The π–π dispersion coefficient between 1,2,3-triazine and 3,4-dimethylenethiophene

1,2,3-Triazine, C₃H₃N₃, is the planar ring N–N–N–CH–CH–CH, numbered 1 to 6 in that order. The ring atoms lie on a circle in the yz plane, with z pointing from its centre to N2 and numbers increasing from +z towards +y, and outside bonds are radial. Its bonds, and their symmetric copies, are N1–N2 = 1.32, N3–C4 = 1.33, C4–C5 = 1.39 and C–H = 1.09 Å. It is described by 6 π electrons (36 more are frozen) in 6 orbitals: π₁² π₂² π₃² of Hartree–Fock (RHF) in cc-pVDZ, and the 3 virtual π combinations closest to the STO-3G space.

3,4-Dimethylenethiophene, C₆H₆S, is the planar ring S–CH–C(CH₂)–C(CH₂)–CH, numbered 1 to 5 in that order, with C6 on C3 and C7 on C4. The ring atoms lie on a circle in the yz plane, with z pointing from its centre to S1 and numbers increasing from +z towards +y, and outside bonds are radial (120° angles within substituents). Its bonds, and their symmetric copies, are S1–C2 = 1.67, C2–C3 = 1.45, C3–C4 = 1.51, C3–C6 = 1.36 and C–H = 1.09 Å. It is described by 8 π electrons (50 more are frozen) in 7 orbitals: π₁² π₂² π₃² π₄² of Hartree–Fock (RHF) in cc-pVDZ, and the 3 virtual π combinations closest to the STO-3G space.

Each is in the lowest totally symmetric singlet state of its Coulomb Hamiltonian, whose rounded integrals define a finite-basis problem. Let s and ω be the squared transition dipoles along an axis i and the excitation energies of 1,2,3-triazine, s′ and ω′ those of 3,4-dimethylenethiophene along j, and X_ij = Σss′/(ω + ω′). Bound the dispersion energy −C₆/R⁶ in atomic units from moments of the two spectra. Bounds are rounded outwards. Widths are taken from the printed bounds; other table entries, intermediate steps and diagnostics use unrounded values.

As exceptions, the intervals for C₆, the geometric mean and Tang's rule come from other printed intervals. So does any percentage after “at least”, which is rounded down.

In each energy, 1/(ω + ω′) has derivatives of alternating sign. So Gauss's rule from k Lanczos steps (a₁ is the mean ω, b₁ its spread) bounds X from below, and Radau's, with one more line at the gap Δ, from above. The ground states and gaps come from untimed diagonalizations, and are then verified. Each row gives a spectrum's main excitation, its moments, and both rules as strengths at energies (π orbitals give no dipole along x):
spectrum | largest part | Δ | Σs | a₁ | b₁ | Radau, k = 1 | a₂ | Gauss, k = 2
1,2,3-triazine, z | 46% π₃ → π₄ | 0.346 | 3.973 | 0.4510 | 0.0809 | 1.479 at 0.3460, 2.494 at 0.5133 | 0.8447 | 3.824 at 0.4351, 0.149 at 0.8606
1,2,3-triazine, y | 46% π₃ → π₅ | 0.235 | 3.891 | 0.4524 | 0.0745 | 0.409 at 0.2350, 3.482 at 0.4779 | 0.9376 | 3.806 at 0.4412, 0.086 at 0.9488
3,4-dimethylenethiophene, y | 56% π₄ → π₅ | 0.215 | 6.056 | 0.3190 | 0.128 | 3.647 at 0.2150, 2.408 at 0.4765 | 0.4470 | 4.382 at 0.2399, 1.674 at 0.5261
3,4-dimethylenethiophene, z | 55% π₂ → π₅ | 0.211 | 6.159 | 0.3967 | 0.0948 | 1.273 at 0.2110, 4.887 at 0.4451 | 0.5343 | 4.889 at 0.3484, 1.271 at 0.5827

The gaps alone give X_zy ≤ 3.973×6.056/(0.346 + 0.215) ≈ 42.9, and the means give X_zy ≥ 3.973×6.056/(0.4510 + 0.3190) ≈ 31.2. The two-line Radau spectra give X_zy ≤ 1.479×3.647/0.5610 + 1.479×2.408/0.8225 + 2.494×3.647/0.7283 + 2.494×2.408/0.9898 ≈ 32.6, and the Gauss ones X_zy ≥ 3.824×4.382/0.6750 + 3.824×1.674/0.9612 + 0.149×4.382/1.1005 + 0.149×1.674/1.3867 ≈ 32.2. Averaged over orientations, C₆ = ⅔(X_zy + X_zz + X_yy + X_yz).
k | Lanczos ms | X_zy | X_zz | X_yy | X_yz | C₆ | width/middle
1 | 0.5 | [31.2, 32.6] | [28.86, 29.62] | [30.5, 31.9] | [28.22, 28.98] | [79.1, 82.1] | 3.7%
2 | 0.9 | [32.256, 32.315] | [29.368, 29.417] | [31.481, 31.527] | [28.678, 28.719] | [81.18, 81.32] | 0.17%
3 | 1 | [32.3008, 32.3059] | [29.4021, 29.4066] | [31.5144, 31.5177] | [28.7054, 28.7089] | [81.281, 81.293] | 0.015%

From k = 2, taking only 1,2,3-triazine to k = 3 closes 27% of the unrounded width, and taking only 3,4-dimethylenethiophene there closes 64%.

At a fixed orientation, the pair of axes along the separation (listed first) counts four times and each transverse pair once. For example:
axes of 1,2,3-triazine | parallel axes of 3,4-dimethylenethiophene | C₆ | k = 3
x, y, z | x, y, z | X_yy + X_zz | [60.9165, 60.9243]
x, y, z | x, z, y | X_yz + X_zy | [61.0062, 61.0148]
x, y, z | z, x, y | X_zy | [32.3008, 32.3059]
x, y, z | y, x, z | X_zz | [29.4021, 29.4066]
z, x, y | x, y, z | X_yz | [28.7054, 28.7089]
z, x, y | x, z, y | X_yy | [31.5144, 31.5177]
z, x, y | z, x, y | X_yy + 4X_zz | [149.122, 149.145]

With up to 14 steps, the like pairs' coefficients are C in [46.121, 46.122] (1,2,3-triazine) and C′ in [147.04, 147.05] (3,4-dimethylenethiophene). Their geometric mean, [82.350, 82.355], is an upper bound by Cauchy–Schwarz, and is at least 1.3% too high. With the mean polarizabilities α in [11.803, 11.804] and α′ in [25.504, 25.505], Tang's rule 2CC′/(Cα′/α + C′α/α′) gives [80.873, 80.881], at least 0.49% too low.